Extending a lower bound as orbitals are added: 6 electrons in 6 orbitals of cyanoacetylene with its C2–C3 bond stretched to 1.85 Å

Cyanoacetylene (C₃HN, SMILES C#CC#N, with its heavy atoms numbered from the left), with its C2–C3 bond stretched from 1.37 to 1.85 Å. Bond lengths in Å: C1–C2 1.20; C3–N 1.15. We keep 6 electrons in 6 localized RHF/6-31G orbitals, and freeze the other 20. Filled in the mean field: 1 = σ(C2–C3), 2 = π(C3–N), 3 = π(C1–C2). Empty: 4 = π*(C3–N), 5 = π*(C1–C2), 6 = σ*(C2–C3).

Let a_p and b_p remove an up and a down electron from orbital p, and E_pq = a_p†a_q + b_p†b_q. Then H = Σ h_pq E_pq + ½ Σ (pq|rs) (E_pq E_rs − δ_qr E_ps) is defined by these rounded integrals, with h_pq = h_qp and (pq|rs) = (qp|rs) = (rs|pq). Any others are set to zero. That can drop small repulsion integrals. With that and the rounding, this H is only a model of the active space. Energies are in millihartree.
h11 = −2643, h22 = −2057, h33 = −1943, h44 = −1735, h55 = −1614, h66 = −2171, h16 = 16, h23 = −45, h24 = −218, h25 = −5, h34 = −9, h35 = 267, h45 = 10
(11|11) = 590, (11|22) = 343, (11|33) = 333, (11|44) = 379, (11|55) = 350, (11|66) = 593, (22|22) = 522, (22|33) = 177, (22|44) = 528, (22|55) = 181, (22|66) = 350, (33|33) = 478, (33|44) = 189, (33|55) = 486, (33|66) = 365, (44|44) = 557, (44|55) = 193, (44|66) = 387, (55|55) = 517, (55|66) = 387, (66|66) = 636
(12|12) = 18, (13|13) = 16, (14|14) = 29, (15|15) = 23, (16|16) = 168, (24|24) = 162, (26|26) = 14, (35|35) = 143, (36|36) = 16, (46|46) = 25, (56|56) = 26
(11|16) = −13, (11|23) = 14, (11|24) = 104, (11|35) = −104, (11|45) = 12, (22|16) = −92, (22|24) = −35, (22|25) = 22, (22|34) = 21, (22|35) = −35, (33|16) = 91, (33|24) = 34, (33|25) = −15, (33|34) = −25, (33|35) = −6, (33|45) = 8, (44|16) = −106, (44|24) = −24, (44|25) = 22, (44|34) = 22, (44|35) = −40, (55|16) = 101, (55|24) = 36, (55|25) = −16, (55|34) = −24, (55|45) = 8, (66|16) = 10, (66|23) = 13, (66|24) = 105, (66|35) = −119, (66|45) = 17
(12|13) = 7, (12|14) = 22, (12|15) = −6, (12|26) = −15, (12|46) = −20, (12|56) = −6, (13|14) = 7, (13|15) = −18, (13|36) = 15, (13|46) = −7, (13|56) = −19, (14|26) = −19, (14|46) = −26, (15|36) = −17, (15|56) = 24, (16|24) = −40, (16|25) = −11, (16|34) = −16, (16|35) = −41, (23|24) = 10, (23|35) = −8, (24|35) = −12, (24|45) = 10, (26|46) = 18, (35|45) = −11, (36|56) = −20

We have numbered the empty orbitals roughly in order of falling occupation, from a preliminary diagonalization of the whole active space. We begin with orbitals 1 to 4, dropping every term of H that has another, and then bring back the others one at a time. H, E₀, the operators and the sums over orbitals always refer to the orbitals kept so far.

E₀ is the lowest energy of this finite-basis H for 6 electrons with total spin 0. ⟨H⟩ is linear in the moments γ_pq = ⟨E_pq⟩ and Γ(pq|rs) = ⟨E_pq E_rs⟩ − δ_qr γ_ps, the spin-free one- and two-electron reduced density matrices (RDMs). As H is real, we can take the state to be real, with γ_pq = γ_qp and Γ(pq|rs) = Γ(rs|pq) = Γ(qp|sr). Minimizing ⟨H⟩ over all values of the moments that meet a chosen set of necessary conditions is a semidefinite program, and gives a lower bound (the variational 2-RDM method, or bootstrap).

Our operators are the excitations E_pq, the triplet excitations M_pq = √6 b_p†a_q, the singlet pairs S_pq = b_q a_p + b_p a_q, the triplet pairs T_pq = √6 a_q a_p, the hole pairs S† and T†, and c_p = √2 a_p and c†. The square roots only clear fractions. Averaging a state over all directions of its spin leaves γ and Γ unchanged, so we always do so, for trial states too. Then γ and Γ determine the averages of our operators' products. Normal ordering gives
⟨E_pq†E_rs⟩ = δ_pr γ_qs + Γ(qp|rs)
⟨M_pq†M_rs⟩ = 3δ_pr γ_qs − Γ(qp|rs) − 2Γ(qs|rp)
⟨S_pq†S_rs⟩ = Γ(pr|qs) + Γ(ps|qr)
For holes, add 2δ_pq w_rs + 2δ_rs w_pq − δ_ps w_rq − δ_rq w_ps to each Γ(pq|rs), where w = δ − γ.

The N-representability conditions that we impose are:
- Sum rules, two for the number of electrons and one for the total spin: Σ γ_pp = 6, Σ_r Γ(pq|rr) = 5γ_pq and Σ_r Γ(pr|rq) = −γ_pq.
- Box bounds: 0 ≤ γ_pp ≤ 2, 0 ≤ Γ(pp|qq) ≤ 4, and any other γ is within ±1 and Γ within ±2.
- ⟨A†A⟩ ≥ 0 for each single operator A above.
- The square O†O has ⟨O†O⟩ ≥ 0 for every real combination O of the operators in a chosen basis, so that their moment matrix ⟨A†B⟩ is positive semidefinite. It has a block for each type of operator, and the constant 1 counts as type E. Complete blocks give the P (S, T), Q (S†, T†) and G (E, M) conditions. With only two holes, as at the start, Q alone would already be exact.

This H is small enough to diagonalize, so we do that first. To make a trial state, we take the main kets of the exact lowest state, and optimize and round their amplitudes. This trial state, which we don't normalize, gives an upper bound. In its kets, pq creates the singlet pair a_p†b_q† + a_q†b_p†, and pp creates a_p†b_p†.
ψ = 50|11 22 33⟩ − 9|11 33 44⟩ − |22 33 44⟩
Its energy is U ≈ −8382.177, and its correlation energy, counted from its first ket, is 30. The orbitals hold 2.00, 1.94, 2.00 and 0.06 electrons. By the gap we mean U minus the lower bound, and by a gain or loss a rise or fall of the lower bound. We also solve with complete blocks beforehand, and use that bound and E₀ to judge our progress and decide when to stop.

We start with the operators that act only within orbitals {1, 3} or {2, 4}:
Complete blocks: c, c†
Block E: 1, E11, E13, E22, E24, E31, E33, E42, E44
Block M: M11, M13, M22, M24, M31, M33, M42, M44
Block S: all but S12, S14, S23 and S34
Block S†: all but S12†, S14†, S23† and S34†
Block T: T13, T24
Block T†: T13†, T24†
The bound is then −8846.

At each step we look for single operators or small groups that would rule out the current minimizer, and shortlist them, mainly by cheap estimates that use ψ. We try each candidate by solving again, and keep the one that raises the bound most per operator. Those that we show or work through are picked afterwards: the winner, and a sample that favours large gains and violations. Choices are made before rounding, and ties or very near ties are broken arbitrarily. Gains, losses and computed bounds follow from the rounded gaps, so a very small gain or loss shows as zero. Moments, matrix entries, weights and other diagnostics are each rounded from unrounded values, so they can disagree in the last digits, or show as zero when small. Numbers are computed in floating point unless they are called proved. Proved bounds are rounded outwards, and the windows between them come from the printed numbers, as do percentages. By the minimizer we mean the optimal moments, taken near their analytic centre if they aren't unique.

The dual solution is a certificate: it writes ⟨H⟩ as the bound plus nonnegative terms, such as weighted squares. A term's slack is its value in ψ, so the slacks add up to the gap and show where the bound, or ψ, falls short. In a tight certificate, an operator's square can therefore have a large weight only if the operator nearly annihilates ψ. A certificate's split into squares isn't unique, so squares that we quote in different places can come from different splits.

Step 1. The gap is 464. We try 29 candidates, and show 9.
Slack in each block or other part of the certificate, leaving out any that rounds to zero: box bounds 464.
Terms with most slack, taking at most one from each block: 74(2 − Γ(33|34)) has 148; 35(2 + Γ(22|34)) has 70.
(a) The minimizer has Γ(22|34) = −2 (0.00 in ψ; coefficient 42 in ⟨H⟩, counting every term with this moment) and Γ(33|34) = 2 (0.00 in ψ; coefficient −50 in ⟨H⟩). For A = E34, B = E22 and C = E33,
⟨A†A⟩ = γ44 + Γ(34|43) = 0.00
⟨A†B⟩ = Γ(22|34) = −2, ⟨B†B⟩ = γ22 + Γ(22|22) = 3.87
⟨A†C⟩ = γ34 + Γ(33|34) = 2, ⟨B†C⟩ = Γ(22|33) = 3.87, ⟨C†C⟩ = γ33 + Γ(33|33) = 4.00
So O = A + 0.7B − 0.7C has ⟨O†O⟩ = −5.5, against 0.06 in ψ.
Adding E34 would constrain Γ(33|34), Γ(22|34), Γ(34|44) and Γ(11|34), whose box-bound terms have slack 148 + 70 + 40 + 14 = 272. It gains 271.
(b) The minimizer has Γ(34|44) = −2 (0.00 in ψ; coefficient 44 in ⟨H⟩), Γ(33|44) = 0.13, Γ(34|43) = −0.07 and Γ(44|44) = 0.07. For O = S34 + S44,
⟨O†O⟩ = [Γ(33|44) + Γ(34|43)] + 2Γ(44|44) + 4Γ(34|44) = 0.06 + 0.14 − 8.00 = −7.80, against 0.19 in ψ.
Adding S34 would constrain Γ(33|34), Γ(34|44), Γ(23|24) and Γ(13|14), whose box-bound terms have slack 148 + 40 + 40 + 28 = 256. It gains 235.
(c) The minimizer has Γ(12|31) = −2 (0.00 in ψ; coefficient 14 in ⟨H⟩) and Γ(11|23) = −2 (0.00 in ψ; coefficient 28 in ⟨H⟩). For A = M11 and B = M32,
⟨A†A⟩ = 3γ11 − 3Γ(11|11) = 0
⟨A†B⟩ = −Γ(11|23) − 2Γ(12|31) = 6, ⟨B†B⟩ = 3γ22 − 2Γ(22|33) − Γ(23|32) = 0.00
So O = A − B has ⟨O†O⟩ = −12, against 0 in ψ.
Adding M32 would constrain Γ(22|34), Γ(11|23), Γ(23|24), Γ(12|31) and Γ(23|42), whose box-bound terms have slack 70 + 56 + 40 + 28 + 6 = 200. It gains 142.
Gains from other candidates: E21 → 56; E41 → 39; E43 → 239; M34 → 206; S23 → 32; S34† → 256.
We keep E34, which moves an electron from π*(C3–N) to π(C1–C2). Since E34 puts an electron into the nearly full π(C1–C2), it nearly annihilates ψ, and its square averages to about 0 there. The new certificate has E34 in the square of E34 + 0.82 E22 + 0.73 E44 − 2.65 + …, with weight 65.

Step 2. The gap is 192.6. We try 30 candidates.
Terms with most slack: 28(2 + Γ(11|23)) has 56; 20(2 + Γ(23|24)) has 40.
The off-diagonal moments that lower the minimizer's energy most, relative to ψ, are Γ(11|23) = −2 (0.00 in ψ; coefficient 28 in ⟨H⟩), Γ(23|24) = −2 (0.00 in ψ; coefficient 20 in ⟨H⟩), Γ(23|42) = −2 (0.00 in ψ; coefficient 20 in ⟨H⟩) and Γ(12|13) = −2 (0.00 in ψ; coefficient 14 in ⟨H⟩).
As a check, we then solve for each operator not yet in block E, with these gains: E12 → 56.3; E14 → 39.7; E21 → 56.2; E23 → 128.5; E32 → 135.7; E41 → 38.8; E43 → 0.0.
And for each not yet in block M: M12 → 112.2; M14 → 39.7; M21 → 111.5; M23 → 127.0; M32 → 133.3; M34 → 12.2; M41 → 38.8; M43 → 11.7.
And for each not yet in block S: S12 → 28.9; S14 → 9.6; S23 → 34.5; S34 → 63.4.
And for each not yet in block S†: S12† → 70.3; S14† → 11.7; S23† → 68.0; S34† → 68.3.
And for each not yet in block T: T12 → 0.0; T14 → 3.6; T23 → 10.7; T34 → 0.0.
And for each not yet in block T†: T12† → 0.4; T14† → 11.7; T23† → 11.7; T34† → 0.4.
The best of these is also the best of our candidates. We keep E32, which moves an electron from π(C3–N) to π(C1–C2). Since E32 puts an electron into the nearly full π(C1–C2), it nearly annihilates ψ, and its square averages to about 0 there. The new certificate has E32 in the square of E32 + 0.27 E11 + 0.13 E24 − 0.56 + …, with weight 77, and its cross terms with E32 supply all of the coefficient 20 of Γ(23|24) in ⟨H⟩.

In tables, O combines the new operators, and perhaps some already in the basis, so that its square has a negative average at the minimizer.

Steps 3 and 4, showing only what we keep:
step | gap | add | O | ⟨O†O⟩ | in ψ | gain
3 | 56.9 | E12 | E12 + E31 | −4.0 | <0.01 | 28.5
4 | 28.39 | E14 | E14 + E31 | −4.0 | <0.01 | 28.02

With 4 operators added, the gap is 0.368. We stop here, and accept this gap against the 0.280 that complete blocks would leave. We try removing each operator in turn, and drop 25 that add little. We keep these, with a gap of 0.369:
Block E: all but E21, E23, E33, E41 and E43
Block M: M24, M33, M42, M44
Block S†: S11†, S22†, S24†, S44†

The sum-of-squares certificate for the conditions that we chose, rounded to rational numbers and verified in exact arithmetic, proves E₀ ≥ −8382.546.

With the trial state, we have proved −8382.546 ≤ E₀ ≤ −8382.176, a window of 0.370, or 1.2% of ψ's correlation energy. Our earlier diagonalization gave E₀ ≈ −8382.457, so the lower bound is off by 0.089 and the upper by 0.281.

Now bring back orbital 5, π*(C1–C2). That can lower E₀, so the last lower bound need not hold.

As before, we first diagonalize H, solve with complete blocks, and make a trial state:
ψ = 500|11 22 33⟩ − 92|11 33 44⟩ − 90|11 22 55⟩ + 17|11 44 55⟩ − 7|22 33 44⟩ − 6|22 33 55⟩ + 5|11 22 34⟩ + 4|11 22 45⟩ + 4|11 33 45⟩ + 3|11 24 35⟩ − 2|11 23 44⟩ − 2|11 23 55⟩ − 2|11 25 44⟩ + 2|11 34 55⟩
Its energy is U ≈ −8408.909, and its correlation energy, counted from its first ket, is 57. The orbitals hold 2.00, 1.93, 1.94, 0.07 and 0.06 electrons.

With the basis that we have, the bound is −10349.

No operator in the basis acts on the new orbital yet. So for as long as box bounds account for over 30% of the gap, we try whole classes of operators that do, and keep the class that gains most per operator if it closes at least a fifth of the gap. The gap is 1940.
Slack by part: box bounds 1911, single operators 12, E 17.
Terms with most slack: 128(2 − Γ(11|35)) has 256; 143(2 + Γ(35|35)) has 236; 80(2 + Γ(35|55)) has 160.
Off the diagonal, the energy is lowered most by γ35 = −1 (0.00 in ψ; coefficient 534 in ⟨H⟩), Γ(11|35) = 2 (0.00 in ψ; coefficient −208 in ⟨H⟩), Γ(35|35) = −2 (−0.35 in ψ; coefficient 143 in ⟨H⟩) and Γ(22|25) = −2 (0.00 in ψ; coefficient 44 in ⟨H⟩).
add | gain
E15, E25, E35, E45 | 1474
E15, E25, E35, E45, E51, E52, E53, E54, E55 | 1917
E51, E52, E53, E54 | 1310
M15, M25, M35, M45 | 327
M15, M25, M35, M45, M51, M52, M53, M54, M55 | 1162
M51, M52, M53, M54 | 350
S15, S25, S35, S45, S55 | 296
S15†, S25†, S35†, S45†, S55† | 521
T15, T25, T35, T45 | 3
T15†, T25†, T35†, T45† | 0
We keep E15, E25, E35 and E45.

The gap is 466.
Off the diagonal, the energy is lowered most by Γ(35|35) = −2 (−0.35 in ψ; coefficient 143 in ⟨H⟩), Γ(15|15) = −2 (−0.02 in ψ; coefficient 23 in ⟨H⟩), Γ(35|45) = 2 (0.00 in ψ; coefficient −22 in ⟨H⟩) and Γ(23|53) = 2 (0.00 in ψ; coefficient −16 in ⟨H⟩).
add | gain
E51, E52, E53, E54 | 405
E51, E52, E53, E54, E55 | 443
M15, M25, M35, M45 | 58
M15, M25, M35, M45, M51, M52, M53, M54, M55 | 392
M51, M52, M53, M54 | 43
S15, S25, S35, S45, S55 | 58
S15†, S25†, S35†, S45†, S55† | 103
T15, T25, T35, T45 | 12
T15†, T25†, T35†, T45† | 0
We keep E51, E52, E53 and E54.

The gap is 60.9.
Slack by part: box bounds 24, single operators 7, E 29, S† 1.
Off the diagonal, the energy is lowered most by Γ(35|35) = −0.67 (−0.35 in ψ; coefficient 143 in ⟨H⟩), γ23 = 0.28 (0.00 in ψ; coefficient −90 in ⟨H⟩), Γ(33|35) = 2 (0.00 in ψ; coefficient −12 in ⟨H⟩) and Γ(33|34) = 0.25 (0.02 in ψ; coefficient −50 in ⟨H⟩).
add | gain
E55 | 37.6
M15, M25, M35, M45 | 37.3
M15, M25, M35, M45, M51, M52, M53, M54, M55 | 53.4
M51, M52, M53, M54 | 18.5
S15, S25, S35, S45, S55 | 35.2
S15†, S25†, S35†, S45†, S55† | 30.0
T15, T25, T35, T45 | 10.9
T15†, T25†, T35†, T45† | 0.0
We keep E55, which counts the electrons in π*(C1–C2).

If a square averages to −v at the minimizer, forcing it up to zero should raise the bound by about kv²/2, where k is its stiffness. A new operator often gains more than that, since it allows other squares too. One extra solve gives the stiffness of every square: 1/k = gᵀ(∇²Φ)⁻¹g, where g is the gradient of that average with respect to the independent moments, and Φ = −μ Σ log det is the interior-point solver's barrier, summed over the blocks and scalar inequalities, at the central path's point with μ = gap/200. These estimates can be a poor guide, so we leave them out at steps where box bounds account for much of the gap.

Step 1. The gap is 23.29. We try 28 candidates, and show 6.
add | lowest eigenvector of the enlarged matrix | eigenvalue −v | eigenvector's square in ψ | k | kv²/2 | gain
E23 | 0.7 E35 − 0.7 E23 + 0.2 E53 − 0.1 E24 + … | −0.17 | 0.034 | 72 | 1.0 | 3.05
M23, M35, M53 | 0.8 M35 + 0.5 M23 − 0.2 M53 − 0.08 M24 + … | −0.89 | 0.093 | 11 | 4.4 | 15.89
M32, M35, M53 | 0.9 M35 − 0.3 M32 − 0.3 M53 − 0.06 M24 + … | −0.63 | 0.12 | 42 | 8.3 | 15.79
M35 | 0.7 M35 − 0.6 M24 − 0.3 M44 + 0.1 M42 | −0.026 | 0.10 | 75 | 0.03 | 0.06
M35, M53 | M35 − 0.3 M53 − 0.04 M24 + … | −0.52 | 0.072 | 74 | 10 | 13.21
S33, S55 | S55 + 0.3 S33 | −0.34 | 0.048 | 160 | 9.2 | 12.03
We keep M35 and M53. To see why M35 and M53 go together, note that M35|11 22 55⟩ = −M53|11 22 33⟩. These kets have amplitudes −90 and 500 in ψ, so they cancel in M35 − 0.18 M53. Its square averages to 0.0007 in ψ, against 0.19 for M35 alone. The new certificate has M53 in the square of M35 − 0.2 M53 + 0.07 M33 − 0.04 M44 + …, with weight 36, and its cross terms with M53 supply 44 of the coefficient 143 of Γ(35|35) in ⟨H⟩.

Step 2. The gap is 10.08. We try 29 candidates, and show 12.
Slack by part: single operators 0.1, E 8.9, M 0.2, S† 0.9.
Terms with most slack: the square of E32 − 0.7 E35 − 0.45 E44 + 0.32 + … with weight 37 has 4.4.
(a) The minimizer has Γ(23|53) = 0.26 (0.00 in ψ; coefficient −16 in ⟨H⟩), γ33 = 1.92, γ55 = 0.08, Γ(22|33) = 3.74, Γ(23|32) = −1.87, Γ(33|55) = 0.01 and Γ(35|53) = 0.00. For O = M23 + 0.9 M35,
⟨O†O⟩ = [3γ33 − 2Γ(22|33) − Γ(23|32)] + 0.81[3γ55 − 2Γ(33|55) − Γ(35|53)] − 5.4Γ(23|53) = 0.15 + 0.18 − 1.40 = −1.07, against 0.34 in ψ.
Adding M23 would give the enlarged matrix the lowest eigenvalue −0.71, whose eigenvector's square has stiffness 13, which suggests a gain of 3.3. It gains 2.68.
(b) The minimizer has Γ(25|55) = 0.04 (0.00 in ψ; coefficient −32 in ⟨H⟩), Γ(22|55) = 0.12, Γ(25|52) = −0.07, Γ(33|33) = 1.92, Γ(35|35) = −0.39 and Γ(55|55) = 0.08. For O = S25 − 0.9 S55 − 0.3 S33,
⟨O†O⟩ = [Γ(22|55) + Γ(25|52)] + 1.62Γ(55|55) + 0.18Γ(33|33) − 3.6Γ(25|55) − 1.2Γ(23|53) + 1.08Γ(35|35) = 0.05 + 0.13 + 0.35 − 0.14 − 0.31 − 0.42 = −0.34, against 0.13 in ψ.
Adding S25, S33 and S55 would give eigenvalue −0.17 and stiffness 100, so we expect 1.4. They gain 1.03.
(c) For O = E23 − 0.9 E35,
⟨O†O⟩ = [γ33 + Γ(23|32)] + 0.81[γ55 + Γ(35|53)] − 1.8Γ(23|53) = 0.05 + 0.06 − 0.47 = −0.36, against 0.11 in ψ.
Adding E23 would give eigenvalue −0.22 and stiffness 31, so we expect 0.75. It gains 4.03.
Gains from other candidates: M32 → 2.58; M43 → 0.19; M45 → 0.11; S23† → 0.28; S25† → 0.86; S25† and S33† → 2.83; S34† → 0.31; S35† → 0.36; T25†, T35† and T45† → 0.55.
We keep E23, which moves an electron from π(C1–C2) to π(C3–N).

Step 3. The gap is 6.05. We try 27 candidates, and show 8.
Terms with most slack: the square of E15 − 0.62 E12 − 0.2 E13 − 0.13 E31 + … with weight 104 has 1.9; the square of S11† + 0.08 S22† + 0.07 S44† + 0.05 S24† with weight 109 has 0.9.
add | eigenvector | −v | in ψ | k | kv²/2 | gain
E21 | 0.8 E15 − 0.6 E21 + 0.1 E12 − 0.06 E31 + … | −0.093 | 0.025 | 280 | 1.2 | 1.20
M15, M21 | 0.8 M15 + 0.6 M21 | −0.27 | 0.075 | 29 | 1.1 | 0.97
M32 | 0.7 M35 − 0.6 M32 + 0.4 M33 − 0.1 M53 + … | −0.074 | 0.079 | 45 | 0.12 | 0.16
M43 | 0.7 M44 − 0.7 M33 − 0.3 M35 − 0.1 M43 + … | −0.094 | 0.070 | 180 | 0.80 | 0.74
S25† | 0.7 S11† − 0.7 S25† − 0.2 S22† + 0.07 S24† + … | −0.24 | 0.034 | 60 | 1.7 | 1.23
S33† | 0.7 S22† − 0.5 S11† − 0.5 S24† − 0.2 S33† + … | −0.0067 | 0.010 | 2.2 | <0.01 | 0.09
S55† | 0.9 S11† − 0.4 S22† + 0.1 S24† + 0.07 S55† + … | −0.022 | 0.022 | 410 | 0.10 | 1.30
T35†, T45† | T35† + 0.08 T45† | −0.041 | 0.031 | 590 | 0.50 | 0.75
We keep S55†, which puts a singlet pair into π*(C1–C2). The new certificate has S55† in the square of S11† + 0.15 S24† + 0.04 S44† + 0.03 S55† + …, with weight 152, and its cross terms with S55† supply 18 of the coefficient 23 of Γ(15|15) in ⟨H⟩.

Steps 4 to 11, showing only what we keep:
step | gap | add | O | ⟨O†O⟩ | in ψ | gain
4 | 4.75 | S25† | S11† − S25† | −0.42 | 0.065 | 1.15
5 | 3.60 | E43 | E35 − 0.4 E11 + 0.4 E22 + 0.4 E44 + 0.2 E53 − 0.07 E43 | −0.0059 | 0.0082 | 0.84
6 | 2.758 | S35† | S24† − S35† | −0.080 | 0.0014 | 0.501
7 | 2.257 | S33† | S33† + 0.9 S22† + 0.2 S44† + 0.2 S55† | −0.12 | 0.008 | 0.361
8 | 1.896 | S34† | S33† − 0.7 S34† + 0.2 S55† | −0.046 | 0.034 | 0.339
9 | 1.557 | M55 | M33 + M55 | −0.0056 | 0.0016 | 0.175
10 | 1.382 | M11 | M11 + 0.9 M33 | −0.0030 | 0.0010 | 0.169
11 | 1.213 | S23† | S11† + 0.7 S23† | −0.016 | 0.0019 | 0.132

With 21 operators added, the gap is 1.081. We stop here, and accept this gap against the 0.483 that complete blocks would leave. We try removing each operator in turn, and drop E31 and E51, which add little. The gap is then 1.095.

The sum-of-squares certificate for the conditions that we chose, rounded to rational numbers and verified in exact arithmetic, proves E₀ ≥ −8410.005.

With the trial state, we have proved −8410.005 ≤ E₀ ≤ −8408.909, a window of 1.096, or 1.9% of ψ's correlation energy. Our earlier diagonalization gave E₀ ≈ −8408.969, so the lower bound is off by 1.036 and the upper by 0.060.

Now bring back orbital 6, σ*(C2–C3).

As before, we first diagonalize H, solve with complete blocks, and make a trial state:
ψ = 200|11 22 33⟩ − 36|11 22 55⟩ − 36|11 33 44⟩ − 28|22 33 66⟩ − 7|12 33 46⟩ − 7|13 22 56⟩ + 6|11 44 55⟩ + 5|22 55 66⟩ + 5|33 44 66⟩ + 3|11 22 34⟩ − 3|22 33 44⟩ + 2|11 24 35⟩ + 2|16 22 34⟩ + |12 46 55⟩ + |13 44 56⟩ + |16 25 33⟩
Its energy is U ≈ −8440.264, and its correlation energy, counted from its first ket, is 88. The orbitals hold 1.95, 1.93, 1.93, 0.07, 0.07 and 0.05 electrons.

With the basis that we have, the bound is −13042.

The gap is 4602.
Slack by part: box bounds 4466, single operators 28, E 88, M 3, S† 17.
Terms with most slack: 208(2 + Γ(16|55)) has 416; 206(2 − Γ(16|44)) has 412.
Off the diagonal, the energy is lowered most by Γ(16|44) = 2 (0.00 in ψ; coefficient −212 in ⟨H⟩), Γ(24|66) = −2 (0.00 in ψ; coefficient 210 in ⟨H⟩) and Γ(16|55) = −2 (0.00 in ψ; coefficient 202 in ⟨H⟩).
add | gain
E16, E26, E36, E46, E56 | 2890
E16, E26, E36, E46, E56, E61, E62, E63, E64, E65, E66 | 4547
E61, E62, E63, E64, E65 | 2604
M16, M26, M36, M46, M56 | 970
M16, M26, M36, M46, M56, M61, M62, M63, M64, M65, M66 | 1676
M61, M62, M63, M64, M65 | 692
S16, S26, S36, S46, S56, S66 | 198
S16†, S26†, S36†, S46†, S56†, S66† | 1300
T16, T26, T36, T46, T56 | 95
T16†, T26†, T36†, T46†, T56† | 16
We keep E16, E26, E36, E46 and E56.

The gap is 1712.
Off the diagonal, the energy is lowered most by Γ(24|66) = −2 (0.00 in ψ; coefficient 210 in ⟨H⟩), Γ(16|33) = −2 (0.00 in ψ; coefficient 182 in ⟨H⟩) and Γ(16|16) = −2 (−0.27 in ψ; coefficient 168 in ⟨H⟩).
add | gain
E61, E62, E63, E64, E65 | 1252
E61, E62, E63, E64, E65, E66 | 1657
M16, M26, M36, M46, M56 | 716
M16, M26, M36, M46, M56, M61, M62, M63, M64, M65, M66 | 1349
M61, M62, M63, M64, M65 | 494
S16, S26, S36, S46, S56, S66 | 283
S16†, S26†, S36†, S46†, S56†, S66† | 854
T16, T26, T36, T46, T56 | 70
T16†, T26†, T36†, T46†, T56† | 16
We keep E61, E62, E63, E64, E65 and E66.

Step 1. The gap is 54.7. We try 25 candidates, and show 10.
(a) The minimizer has Γ(16|16) = −0.55 (−0.27 in ψ; coefficient 168 in ⟨H⟩), Γ(11|11) = 1.85 (1.94 in ψ), γ11 = 1.903, γ66 = 0.10 and Γ(66|66) = 0. For O = S11† + 0.3 S66†,
⟨O†O⟩ = [4 − 4γ11 + 2Γ(11|11)] + 0.09[4 − 4γ66 + 2Γ(66|66)] + 1.2Γ(16|16) = 0.09 + 0.32 − 0.66 = −0.25, against 0.10 in ψ.
Adding S66† would give eigenvalue −0.44 and stiffness 50, so we expect 4.8. It gains 20.1.
(b) The minimizer has Γ(11|66) = 0.08 and Γ(16|61) = 0.08. For O = M16 − 0.3 M61,
⟨O†O⟩ = [3γ66 − 2Γ(11|66) − Γ(16|61)] + 0.09[3γ11 − 2Γ(11|66) − Γ(16|61)] + 1.8Γ(16|16) = 0.06 + 0.49 − 0.99 = −0.44, against 0.16 in ψ.
Adding M16 and M61 would give eigenvalue −0.89 and stiffness 36, so we expect 14. They gain 24.7, and separately they gain 9.9 and 7.9.
(c) The minimizer has Γ(12|12) = 0.03, Γ(22|22) = 1.93 and Γ(26|26) = −0.24. For O = S66 + 0.3 S11 + 0.1 S22,
⟨O†O⟩ = 2Γ(66|66) + 0.18Γ(11|11) + 0.02Γ(22|22) + 1.2Γ(16|16) + 0.4Γ(26|26) + 0.12Γ(12|12) = 0.00 + 0.33 + 0.04 − 0.66 − 0.10 + 0.00 = −0.39, against 0.14 in ψ.
Adding S11, S22 and S66 would give eigenvalue −0.35 and stiffness 91, so we expect 5.6. They gain 9.5.
Gains from other candidates: E21 → 3.9; E31 → 3.8; E51 → 1.8; M16 → 9.9; M25 → 0.1; M54 → 0.1; S11 and S66 → 9.1.
We keep S66†, which puts a singlet pair into σ*(C2–C3). Note that S11†|22 33 66⟩ = S66†|11 22 33⟩. These kets have amplitudes −28 and 200 in ψ, so they cancel in S11† + 0.14 S66†. Its square averages to 0.0010 in ψ, against 0.077 for S11† alone. The new certificate has S66† in the square of S11† + 0.19 S66† − 0.11 S35† + 0.1 S24† + …, with weight 98, and its cross terms with S66† supply 75 of the coefficient 168 of Γ(16|16) in ⟨H⟩.

Step 2. The gap is 34.6. We try 24 candidates, and show 7.
Terms with most slack: the square of E14 + 0.89 E12 + 0.75 E15 − 0.7 E13 + … with weight 45 has 8; the square of S11† + 0.19 S66† − 0.13 S35† + 0.11 S24† + … with weight 95 has 3.0.
Off the diagonal, the energy is lowered most by Γ(16|16) = −0.34 (−0.27 in ψ; coefficient 168 in ⟨H⟩), Γ(14|26) = 0.25 (0.07 in ψ; coefficient −38 in ⟨H⟩), γ35 = −0.012 (0.000 in ψ; coefficient 534 in ⟨H⟩) and Γ(15|36) = 0.25 (0.07 in ψ; coefficient −34 in ⟨H⟩).
add | eigenvector | −v | in ψ | k | kv²/2 | gain
E31 | 0.7 E31 + 0.5 E36 + 0.5 E26 − 0.1 E65 + … | −0.19 | 0.034 | 100 | 1.8 | 2.5
M16 | 0.7 M16 − 0.6 M33 − 0.3 M35 − 0.3 M24 + … | −0.38 | 0.11 | 36 | 2.6 | 5.9
M16, M23, M61 | 0.7 M16 − 0.4 M24 − 0.3 M35 + 0.3 M23 + … | −0.63 | 0.076 | 30 | 6.0 | 14.1
M16, M32, M61 | 0.7 M16 − 0.3 M24 − 0.3 M35 − 0.3 M32 + … | −0.63 | 0.073 | 28 | 5.6 | 13.9
M32 | 0.8 M11 − 0.4 M44 − 0.4 M32 − 0.3 M55 + … | −0.028 | 0.050 | 140 | 0.1 | 0.1
M61 | 0.7 M24 + 0.6 M35 − 0.3 M33 + 0.2 M61 + … | −0.15 | 0.087 | 310 | 3.5 | 6.1
S12, S26, S46 | 0.9 S46 + 0.4 S26 − 0.2 S12 | −0.069 | 0.055 | 400 | 1.0 | 1.5
We keep M61, which moves an electron from σ(C2–C3) to σ*(C2–C3) and flips its spin. The new certificate has M61 in the square of M33 − M24 − 0.95 M35 − 0.2 M61 + …, with weight 22, and its cross terms with M61 supply −17 of the coefficient −38 of Γ(14|26) in ⟨H⟩.

Step 3. The gap is 28.49. We try 24 candidates, and show 7.
add | eigenvector | −v | in ψ | k | kv²/2 | gain
E21 | 0.7 E21 − 0.7 E26 − 0.2 E36 − 0.09 E12 + … | −0.22 | 0.032 | 160 | 3.9 | 4.41
E31 | 0.7 E31 + 0.6 E36 + 0.3 E26 − 0.1 E56 + … | −0.23 | 0.029 | 150 | 4.0 | 4.14
E41 | 0.7 E14 − 0.5 E26 − 0.3 E46 + 0.09 E41 + … | −0.014 | 0.022 | 1600 | 0.16 | 0.80
M16 | 0.7 M16 − 0.6 M33 − 0.2 M24 − 0.1 M35 + … | −0.43 | 0.014 | 62 | 5.7 | 7.19
M34 | 0.8 M24 + 0.4 M34 + 0.2 M44 + 0.2 M33 + … | −0.015 | 0.0058 | 400 | 0.05 | 0.15
S13†, S36† | 0.8 S13† + 0.6 S36† | −0.18 | 0.032 | 170 | 2.8 | 2.52
T13†, T36† | 0.8 T13† + 0.6 T36† | −0.13 | 0.067 | 110 | 0.93 | 0.83
We keep M16, which moves an electron from σ*(C2–C3) to σ(C2–C3) and flips its spin. Note that M16|22 33 66⟩ = −M61|11 22 33⟩. These kets have amplitudes −28 and 200 in ψ, so they cancel in M16 − 0.14 M61. Its square averages to 0.014 in ψ, against 0.13 for M16 alone. The new certificate has M16 in the square of M16 − 0.75 M33 − 0.51 M55 − 0.21 M61 + …, with weight 19, and its cross terms with M16 supply 39 of the coefficient 48 of Γ(15|56) in ⟨H⟩.

Steps 4 to 7, showing only what we keep:
step | gap | add | O | ⟨O†O⟩ | in ψ | gain
4 | 21.30 | S16† | S16† − 0.6 S25† − 0.6 S34† | −0.12 | 0.046 | 1.71
5 | 19.59 | E21 | E36 − 0.8 E21 | −0.11 | 0.049 | 1.28
6 | 18.31 | E51 | E15 + 0.2 E56 + 0.1 E51 − 0.06 E63 | −0.0070 | 0.023 | 0.82
7 | 17.49 | E41 | E14 + 0.1 E41 − 0.05 E62 | −0.0075 | 0.016 | 0.78

With 18 operators added, the gap is 16.71. We stop here, and accept this gap against the 9.86 that complete blocks would leave. We try removing each operator in turn, and drop S23†, which adds little. The gap is then 16.79.

The sum-of-squares certificate for the conditions that we chose, rounded to rational numbers and verified in exact arithmetic, proves E₀ ≥ −8457.06. These are some of its main squares:
weight | operator | slack
391 | E44 + 0.96 E22 + 0.49 E11 − 2.9 + … | 1.4
216 | E35 − 0.3 E66 − 0.25 E11 + 0.47 + … | 0.6
204 | E16 − 0.27 E24 + 0.17 E61 − 0.14 + … | 1.6
145 | E24 + 0.38 E66 + 0.33 E11 − 0.63 + … | 0.7
57 | M24 + 0.36 M44 − 0.21 M11 − 0.2 M16 + … | 0.5
The sum E22 + E44 counts the electrons in π(C3–N) and π*(C3–N) together, and that number fluctuates much less than its parts: its variance is 0.0017 in ψ, against 0.13 for E44 alone.

With the trial state, we have proved −8457.06 ≤ E₀ ≤ −8440.26, a window of 16.80, or 19% of ψ's correlation energy. Our earlier diagonalization gave E₀ ≈ −8441.53, so the lower bound is off by 15.53 and the upper by 1.27.

Here is a summary, with the gaps that complete blocks would leave, alone and with the T1 and T2 conditions (⟨O†O + OO†⟩ ≥ 0 for every cubic O):
orbitals | operators kept | gap | with P, Q and G | with T1 and T2 too
4 | 20 | 0.369 | 0.280 | 0.280
5 | 39 | 1.095 | 0.483 | 0.061
6 | 56 | 16.79 | 9.86 | 1.472